A moment hierarchy for spins 3/2 on a 10-site fragment of the triangular lattice

All 10 sites have spin s = 3/2. H = Σ J Sᵢ·Sⱼ over 15 bonds:
J = 1 on 1–2, 1–3, 2–3, 3–4, 3–5, 4–5, 4–6, 5–6, 5–8, 5–9, 6–9, 7–8, 7–10, 8–9, 8–10
It has 1,048,576 states and 8 site symmetries. Enclose its ground-state energy E₀.

Bounds, including those in the coupled state's steps, are rounded outwards (lower ones down, upper ones up). Gaps and percentages come from the printed bounds.

Luttinger–Tisza. As a matrix, J + diag(μ) ⪰ 0 for μ = 1.01 on {1,2,7,10}, 2.65 on {3,8}, 1.4 on {4,9}, 1.61 on {5} and 2.54 on {6}. Then H + ½Σ μSᵢ² is a sum of squares, and E₀ ≥ −½Σ μ s(s+1) = −½(4×1.01×3.75 + 2×2.65×3.75 + 2×1.4×3.75 + 1.61×3.75 + 2.54×3.75) ≥ −30.544. With s² instead, unentangled states have ⟨H⟩ ≥ −18.327.

Or split H into solvable pieces and their symmetry images, and add up the minima. S(A) sums the spins on the sites A:
  S₆·S(4,5,9) ≥ −(3/2)×(9/2 + 1) = −8.25
  0.5 S(1,2,3)² ≥ 0.5×(1/2)×(3/2) = 0.375; likewise S(7,8,10)²
  0.5 S(3,4,5)² ≥ 0.5×(1/2)×(3/2) = 0.375; likewise S(5,8,9)²
Subtract the squares' s(s+1) terms, 6×3.75 = 22.5. So E₀ ≥ −8.25 + 2×0.375 + 2×0.375 − 22.5 = −29.25. Luttinger–Tisza's optimum would make S₆·S(4,5,9) ≈ −9.5, below its minimum.

From above, couple spins of sizes a and b to c (a ⊗ b → c), step by step. In a coupled state Sᵢ acts as gᵢS(A) (projection theorem), with g = 1 at first. Joining A to B adds the energy K times the product S(A)·S(B), where K = Σ J gᵢgⱼ over the bonds between them:
  Align S(5,9) to 3: g = 1/2, inner bonds 1×2.25 = 2.25.
  S₁ with S₂, 3/2 ⊗ 3/2 → 1: product (2 − 3.75 − 3.75)/2 = −2.75, K = 1, energy −2.75; g scales by 1/2 and 1/2.
  S₇ with S₁₀, 3/2 ⊗ 3/2 → 1: product (2 − 3.75 − 3.75)/2 = −2.75, K = 1, energy −2.75; g scales by 1/2 and 1/2.
  S(5,9) with S(7,10), 3 ⊗ 1 → 4: product (20 − 12 − 2)/2 = 3, K = 0, energy 0; g scales by (12 + 3)/20 = 3/4 and 1/4.
  S(5,7,9,10) with S₈, 4 ⊗ 3/2 → 5/2: product (8.75 − 20 − 3.75)/2 = −7.5, K = 2×1×(3/8) + 2×1×(1/8) = 1, energy −7.5; g scales by (20 − 7.5)/8.75 = 10/7 and −3/7.
  S₄ with S(5,7,8,9,10), 3/2 ⊗ 5/2 → 4: product (20 − 3.75 − 8.75)/2 = 3.75, K = 1×(15/28) = 15/28, energy 225/112; g scales by (3.75 + 3.75)/20 = 3/8 and 5/8.
  S(4,5,7,8,9,10) with S₆, 4 ⊗ 3/2 → 5/2: product (8.75 − 20 − 3.75)/2 = −7.5, K = 1×(3/8) + 2×1×(75/224) = 117/112, energy −1755/224; g scales by (20 − 7.5)/8.75 = 10/7 and −3/7.
  S(1,2) with S(4…10), 1 ⊗ 5/2 → 7/2: product (15.75 − 2 − 8.75)/2 = 2.5, K = 0, energy 0; g scales by (2 + 2.5)/15.75 = 2/7 and 5/7.
  S(1,2,4…10) with S₃, 7/2 ⊗ 3/2 → 2: product (6 − 15.75 − 3.75)/2 = −6.75, K = 2×1×(1/7) + 1×(75/196) + 1×(1875/5488) = 5543/5488, energy < −6.8176.
So E₀ ≤ 2.25 − 2×2.75 − 7.5 + 225/112 − 1755/224 − 6.8176 < −23.393, with S = 2.

Matrix-product states of spin 1 keeping 10, 30 and 34 multiplets (1 s) certify E₀ ≤ −24.355, −24.377 and −24.377. From below, minimize ⟨H⟩ over moments that obey ⟨O†O⟩ ≥ 0 for O in a growing span of operators, and two commutator conditions that any ground state meets. Quadratics are Sᵢ·Sⱼ, Sᵢ×Sⱼ and the symmetric traceless tensors SᵢᵃSⱼᵇ (also with i = j). Gaps are relative to the best trial energy, −24.377:
  the identity and the 10 spins, which is Luttinger–Tisza with the best μ (17 moments, <0.1 s): E₀ ≥ −30.436, gap 25%
  + quadratics on the 15 bonds (149 moments, <0.1 s): E₀ ≥ −25.035, gap 2.7%
  + quadratics on 29 pairs within distance 2 (254 moments, 0.2 s): E₀ ≥ −24.790, gap 1.7%
  + quadratics on all 45 pairs (290 moments, 0.3 s): E₀ ≥ −24.722, gap 1.4%
  + ⟨[H, Sᵢ·Sⱼ×Sₖ]⟩ = 0 (290 moments, 0.1 s): E₀ ≥ −24.684, gap 1.3%
  + ⟨[O†, [H, O]]⟩ ≥ 0 (290 moments, 0.5 s): E₀ ≥ −24.660, gap 1.2%
  + Sᵢ(Sⱼ·Sₖ) and Sᵢ·Sⱼ×Sₖ on connected sites (1096 moments, 1 s): E₀ ≥ −24.422, gap 0.18%
So −2.4422 ≤ E₀/10 ≤ −2.4377. Entanglement gains at least −18.327 + 24.377 = 6.05, and the enclosure's width, 0.045, is 0.74% of that.

The quadratics gain 5.714 in reaching −24.722. That bound falls to −25.260 (9% of the gain lost) without Sᵢ·Sⱼ, falls to −28.600 (68% of the gain lost) without Sᵢ×Sⱼ and falls to −24.742 (under 1% of the gain lost) without the tensors.

Uncertified mean ⟨Sᵢ·Sⱼ⟩ in the last relaxation (trial state in brackets), for 27 of the 45 pairs:
  distance 1: −2.70 (−2.75) on 2 pairs like 1–2, −1.10 (−1.06) on 4 pairs like 1–3, −2.13 (−2.13) on 2 pairs like 3–4, −1.92 (−1.89) on 2 pairs like 3–5, −0.04 (−0.07) on 2 pairs like 4–5, −2.59 (−2.59) on 2 pairs like 4–6, −1.29 (−1.26) on 5–6
  distance 2: 0.55 (0.52) on 4 pairs like 1–4
  distance 3: −0.65 (−0.63) on 4 pairs like 1–6
  distance 4: 0.21 (0.19) on 4 pairs like 1–7
The pieces' gap of 20% arises as the trial state's unrounded correlations give S₆·S(4,5,9) ≈ −6.4 against −8.25, 0.5 S(1,2,3)² ≈ 0.75 against 0.375 and 0.5 S(3,4,5)² ≈ 1.5 against 0.375.

With ⟨H⟩ at most the trial energy, quadratics and commutators certify that in any ground state ⟨Sᵢ·Sⱼ⟩, averaged over the 2 pairs like 4–5, is in [−1.37, 1.3], which leaves its sign open. Likewise S(S+1) ≤ 8.1, so the total spin is at most 2.